The size of the ground state of a potential that changes its power, from energies alone

In the continuum in three dimensions, H = −∇² + V(r) (ħ = 1, mass ½), with V(r) = 0.5r²/√(1 + r²). Without its wavefunction, bound the ground state's kinetic energy ⟨T⟩, ⟨r²⟩, ⟨1/r⟩, the probability P of r < 1.5, and the polarizability α, defined by the second-order shift −½αF² under a potential Fz. Each gap is relative to the middle of its interval.

Bounds are rounded outwards (lower ones down, upper ones up), and the least transition energy Δ is rounded down. Gaps and other percentages come from the printed numbers.

Validated node counts give 1.3626423 < E < 1.3626424 for the ground state, and put the lowest p level above 2.0307042. So every dipole transition costs at least Δ = 0.668061. The Thomas–Reiche–Kuhn sum Σ(Eₙ − E)|⟨n|z|0⟩|² = 1 then gives ⟨r²⟩ ≤ 3/Δ ≤ 4.4907 and ⟨T⟩ ≥ 3Δ/4 ≥ 0.50104 (Bertlmann–Martin).

For any f, the ground-state energy E(δ) of H + δf is concave in δ, with slope ⟨f⟩ at 0. So ⟨f⟩ lies between (E(δ) − E)/δ and (E − E(−δ))/δ, which need only lower bounds on E(±δ) and the upper bound on E. A numerical wavefunction was used to choose the size of δ, but any δ gives valid bounds.

For f = T, which changes the mass:
δ | E(δ) above | lower | E(−δ) above | upper | gap
0.1 | 1.41196 | 0.493 | 1.30988 | 0.528 | 6.9%
0.02 | 1.3727632 | 0.5060 | 1.3523843 | 0.5130 | 1.4%
0.004 | 1.3646773 | 0.5087 | 1.3606018 | 0.5102 | 0.29%

For f = r², H − δf is unbounded below, which gives no upper bound:
δ | E(δ) above | lower
0.01 | 1.40599 | 4.33
0.002 | 1.3715146 | 4.436
0.0004 | 1.3644254 | 4.4575

For f = 1/r:
δ | E(δ) above | lower | E(−δ) above | upper | gap
0.1 | 1.42922 | 0.665 | 1.29419 | 0.685 | 3.0%
0.02 | 1.3761060 | 0.6731 | 1.3491041 | 0.6770 | 0.58%
0.004 | 1.3653410 | 0.67465 | 1.3599406 | 0.67545 | 0.12%

For P, f is 1 inside r = 1.5 and 0 outside:
δ | E(δ) above | lower | E(−δ) above | upper | gap
0.2 | 1.42753 | 0.324 | 1.28977 | 0.365 | 12%
0.04 | 1.3762466 | 0.3401 | 1.3487187 | 0.3481 | 2.3%
0.008 | 1.3653886 | 0.3432 | 1.3598832 | 0.3449 | 0.49%

From ⟨T⟩ ≤ 0.5102, Heisenberg's inequality gives ⟨r²⟩ ≥ 2.25/⟨T⟩ ≥ 4.4100, and its Coulomb version gives ⟨1/r⟩ ≤ √⟨T⟩ ≤ 0.71429. The first is exact for a Gaussian and the second for an exponential. At the uncertified true values, ⟨T⟩ ≈ 0.50944, ⟨r²⟩ ≈ 4.4631 and ⟨1/r⟩ ≈ 0.67504, these two inequalities miss by 1.0% and 5.7%, while the sum rule misses ⟨r²⟩ by 0.62% and ⟨T⟩ by 1.6%.

Altogether 4.4575 ≤ ⟨r²⟩ ≤ 4.4907. Since α = 2Σ|⟨n|z|0⟩|²/(Eₙ − E), Cauchy–Schwarz with the sum rule gives α ≥ ⟨r²⟩²/4.5 ≥ 4.415 (Kirkwood), and replacing each denominator by Δ gives α ≤ 2⟨r²⟩/(3Δ) ≤ 4.482.

The same steps for other parameters, each with its own small δ:
- V = 4r²/√(1 + r²) has Δ = 2.64 and 1.980 ≤ ⟨T⟩ ≤ 2.004, so 1.122 ≤ ⟨r²⟩ ≤ 1.137, which miss the uncertified 1.1319 by 0.87% and 0.45%. Concavity gives ⟨r²⟩ ≥ 1.130, so 0.283 ≤ α ≤ 0.288.
- V = 30r²/√(1 + r²) has Δ = 9.0402 and 6.780 ≤ ⟨T⟩ ≤ 6.813, so 0.3302 ≤ ⟨r²⟩ ≤ 0.3319, which miss the uncertified 0.33141 by 0.37% and 0.15%. Concavity gives ⟨r²⟩ ≥ 0.3310, so 0.0243 ≤ α ≤ 0.0245.